Where Temple's bound loses for ¹A′, ³A′ and ³A″ in LiH₂³⁺ (triangle with sides R and 3R/2 at 60°, R = 1.25 bohr)

Two electrons move in the continuum around fixed nuclei: H(1) is a distance R from Li and H(2) is 3R/2 from it, at an angle of 60°, where R = 1.25. In atomic units Ĥ = h₁ + h₂ + 1/r₁₂, with h = −∇²/2 − 1/r_H(1) − 3/r_Li − 1/r_H(2). Energies omit the nuclear repulsion, 3/1.25 + 1/1.654 + 3/1.875 ≈ 4.605. The point group is Cs, with H(1) at (0.88, 0, 0), Li at (−0.29, −0.46, 0) and H(2) at (−0.0179, 1.39, 0). In each of the sectors ¹A′ (totally symmetric), ³A′ and ³A″ (transforming like z), the levels are E₀ ≤ E₁ ≤ …, with each multiplet counted once. How is a trial function's residual spread over kinetic energy, and what does weighting it gain?

Bounds are rounded outwards (lower ones and ρ down, upper ones up), and gaps and percentages come from the printed numbers. Gaps, w and w·m are rounded up, and shares of ‖r‖² down.

Certified lower bounds on the levels of h include −5.855 (1a′), −2.957 (2a′), −2.459 (3a′), −2.219 (1a″), −1.955 (4a′), −1.340 (2a″) and −1.255 (3a″). Their sums bound the levels of Ĥ, as the repulsion is positive. Bazley's projection, 1/r₁₂ ≥ (Q r₁₂ Q)⁻¹ with Q spanned by the pairs of 22 orbitals, restores part of it:

sector | some low configurations without repulsion | Bazley's E₀ ≥ | Bazley's E₁ ≥
¹A′ | (1a′)² −11.710, 1a′ 2a′ −8.812, 1a′ 3a′ −8.314 | −10.145 | −8.009
³A′ | 1a′ 2a′ −8.812, 1a′ 3a′ −8.314, 1a′ 4a′ −7.810 | −8.128 | −7.649
³A″ | 1a′ 1a″ −8.074, 1a′ 2a″ −7.195, 1a′ 3a″ −7.110 | −7.387 | −6.805

For a normalized ψ of K symmetrized correlated Gaussians, λ = ⟨Ĥ⟩ is an upper bound and r = (Ĥ − λ)ψ is the residual. If λ < ρ ≤ E₁, then (Ĥ − E₀)(Ĥ − ρ) ≥ 0, which gives Temple's E₀ ≥ λ − ‖r‖²/(ρ − λ). Even with half its kinetic energy, h is certified to stay above −11. So with T the electrons' kinetic energy and any s > 0, Ĥ + c ≥ (T + s)/2 for c = 22 + s/2. Dividing the product by Ĥ + c discounts the residual's short wavelengths, and gives the weighted bound E₀ ≥ λ − μ(ρ + c)/(ρ − λ) for a certified μ ≥ 2⟨r|(T + s)⁻¹|r⟩. Both norms are rounded up far enough to cover the rounding of λ.

Both norms come from m(t) = ⟨r|exp(−tT)|r⟩, in which kinetic energies above about 1/t are damped: ‖r‖² = m(0), and μ must be at least 2∫exp(−st)m(t)dt over t > 0. That integrand is convex, so trapezoids overestimate it, and any μ ≥ Σ w·m will do. The weight w is exp(−st) times the lengths of the intervals beside t, with 2/s for the unbounded one. Each sector's first table has m for several bases, and that sum for the largest, all rounded up. Its second compares some smaller bases' gaps with their error, estimated by the height δ of their λ above the best one.

¹A′ has ρ = −8.009, s = 5 and c = 24.5:

t | m, K = 16 | m, K = 64 | m, K = 256 | w | w·m
0 | 7.99 | 1.44 | 0.308 | 1.00×10⁻⁶ | 3.08×10⁻⁷
1×10⁻⁶ | not computed | not computed | 0.00759 | 5.00×10⁻⁶ | 3.80×10⁻⁸
5×10⁻⁶ | not computed | 0.198 | 0.00210 | 1.90×10⁻⁵ | 3.99×10⁻⁸
2×10⁻⁵ | not computed | 0.0752 | 0.000858 | 9.50×10⁻⁵ | 8.16×10⁻⁸
0.0001 | 1.66 | 0.0264 | 0.000319 | 0.000480 | 1.54×10⁻⁷
0.0005 | 0.469 | 0.00807 | 0.000125 | 0.00190 | 2.38×10⁻⁷
0.002 | 0.168 | 0.00270 | 5.18×10⁻⁵ | 0.00941 | 4.88×10⁻⁷
0.01 | 0.0451 | 0.000667 | 1.22×10⁻⁵ | 0.0457 | 5.58×10⁻⁷
0.05 | 0.00877 | 0.000134 | 1.55×10⁻⁶ | 0.148 | 2.30×10⁻⁷
0.2 | 0.00150 | 2.09×10⁻⁵ | 1.42×10⁻⁷ | 0.203 | 2.89×10⁻⁸

The sum is at most 2.17×10⁻⁶. With μ = 2.17×10⁻⁶ and λ = −10.0074800 the gap is 2.17×10⁻⁶·16.491/1.9984800 ≤ 0.0000180, against Temple's 0.308/1.9984800 ≤ 0.155. So E₀ ∈ [−10.0074980, −10.0074800].

K | λ | δ | ‖r‖² | μ | Temple gap/δ | weighted gap/δ
2 | −9.799 | 0.208 | 35.6 | 0.408 | 96 | 18
4 | −9.946 | 0.0615 | 22.9 | 0.122 | 192 | 17
8 | −9.992 | 0.0155 | 13.2 | 0.0312 | 429 | 17
16 | −10.0039 | 0.00358 | 7.99 | 0.00775 | 1119 | 18
32 | −10.00701 | 0.000470 | 3.72 | 0.00112 | 3961 | 20

³A′ has ρ = −7.649, s = 5 and c = 24.5:

t | m, K = 16 | m, K = 64 | m, K = 256 | w | w·m
0 | 9.09 | 2.05 | 0.362 | 5.00×10⁻⁶ | 1.81×10⁻⁶
5×10⁻⁶ | not computed | not computed | 0.0133 | 2.00×10⁻⁵ | 2.66×10⁻⁷
2×10⁻⁵ | not computed | 0.387 | 0.00506 | 9.50×10⁻⁵ | 4.81×10⁻⁷
0.0001 | 3.87 | 0.150 | 0.00168 | 0.000480 | 8.07×10⁻⁷
0.0005 | 1.52 | 0.0441 | 0.000635 | 0.00190 | 1.21×10⁻⁶
0.002 | 0.620 | 0.0136 | 0.000262 | 0.00941 | 2.47×10⁻⁶
0.01 | 0.175 | 0.00351 | 7.66×10⁻⁵ | 0.0457 | 3.51×10⁻⁶
0.05 | 0.0360 | 0.000799 | 1.45×10⁻⁵ | 0.148 | 2.15×10⁻⁶
0.2 | 0.00688 | 0.000121 | 1.88×10⁻⁶ | 0.203 | 3.82×10⁻⁷

The sum is at most 1.31×10⁻⁵. With μ = 1.31×10⁻⁵ and λ = −8.115671 the gap is 1.31×10⁻⁵·16.851/0.466671 ≤ 0.000474, against Temple's 0.362/0.466671 ≤ 0.776. So E₀ ∈ [−8.116145, −8.115671].

K | λ | δ | ‖r‖² | μ | Temple gap/δ | weighted gap/δ
2 | −7.827 | 0.289 | 25.3 | 0.385 | 492 | 126
4 | −7.973 | 0.143 | 18.1 | 0.157 | 391 | 57
8 | −8.060 | 0.0557 | 13.5 | 0.0869 | 590 | 64
16 | −8.101 | 0.0147 | 9.09 | 0.0263 | 1368 | 67

³A″ has ρ = −6.805, s = 5 and c = 24.5:

t | m, K = 16 | m, K = 64 | m, K = 256 | w | w·m
0 | 4.71 | 1.51 | 0.512 | 5.00×10⁻⁶ | 2.56×10⁻⁶
5×10⁻⁶ | not computed | not computed | 0.0160 | 2.00×10⁻⁵ | 3.20×10⁻⁷
2×10⁻⁵ | not computed | 0.149 | 0.00513 | 9.50×10⁻⁵ | 4.88×10⁻⁷
0.0001 | 0.877 | 0.0463 | 0.00159 | 0.000480 | 7.64×10⁻⁷
0.0005 | 0.227 | 0.0154 | 0.000566 | 0.00190 | 1.08×10⁻⁶
0.002 | 0.105 | 0.00556 | 0.000263 | 0.00941 | 2.48×10⁻⁶
0.01 | 0.0423 | 0.00158 | 0.000102 | 0.0457 | 4.67×10⁻⁶
0.05 | 0.0117 | 0.000363 | 2.71×10⁻⁵ | 0.148 | 4.02×10⁻⁶
0.2 | 0.00216 | 5.82×10⁻⁵ | 4.72×10⁻⁶ | 0.203 | 9.59×10⁻⁷

The sum is at most 1.74×10⁻⁵. With μ = 1.74×10⁻⁵ and λ = −7.372782 the gap is 1.74×10⁻⁵·17.695/0.567782 ≤ 0.000543, against Temple's 0.512/0.567782 ≤ 0.902. So E₀ ∈ [−7.373325, −7.372782].

K | λ | δ | ‖r‖² | μ | Temple gap/δ | weighted gap/δ
2 | −7.184 | 0.189 | 22.4 | 0.313 | 313 | 77
4 | −7.318 | 0.0548 | 16.1 | 0.0919 | 573 | 58
8 | −7.355 | 0.0178 | 7.18 | 0.0217 | 733 | 39

At most 2.72 m(t) of ‖r‖² can lie at kinetic energies T < 1/t, so the rest lies higher. That share is shown for the largest basis, using a lower bound on its ‖r‖². The table also gives the factors by which the error and the two norms fall as K grows, and the enclosure's width relative to the ionization energy (the ion's ground energy, from a separate trial function, less this level's upper bound: −5.854 + 10.007 = 4.153 for ¹A′, −5.854 + 8.115 = 2.261 for ³A′, −5.854 + 7.372 = 1.518 for ³A″).

sector | share of ‖r‖² | K | δ falls by | μ by | ‖r‖² by | width | seconds for the largest basis
¹A′ | 1 − 2.72·0.00759/0.307 ≥ 93% at T > 1000000 | 8 → 32 | 33 | 28 | 3.5 | 0.00043% | 26
³A′ | 1 − 2.72·0.0133/0.361 ≥ 89% at T > 200000 | 4 → 16 | 9.7 | 6.0 | 2.0 | 0.021% | 25
³A″ | 1 − 2.72·0.0160/0.510 ≥ 91% at T > 200000 | 2 → 8 | 11 | 14 | 3.1 | 0.036% | 41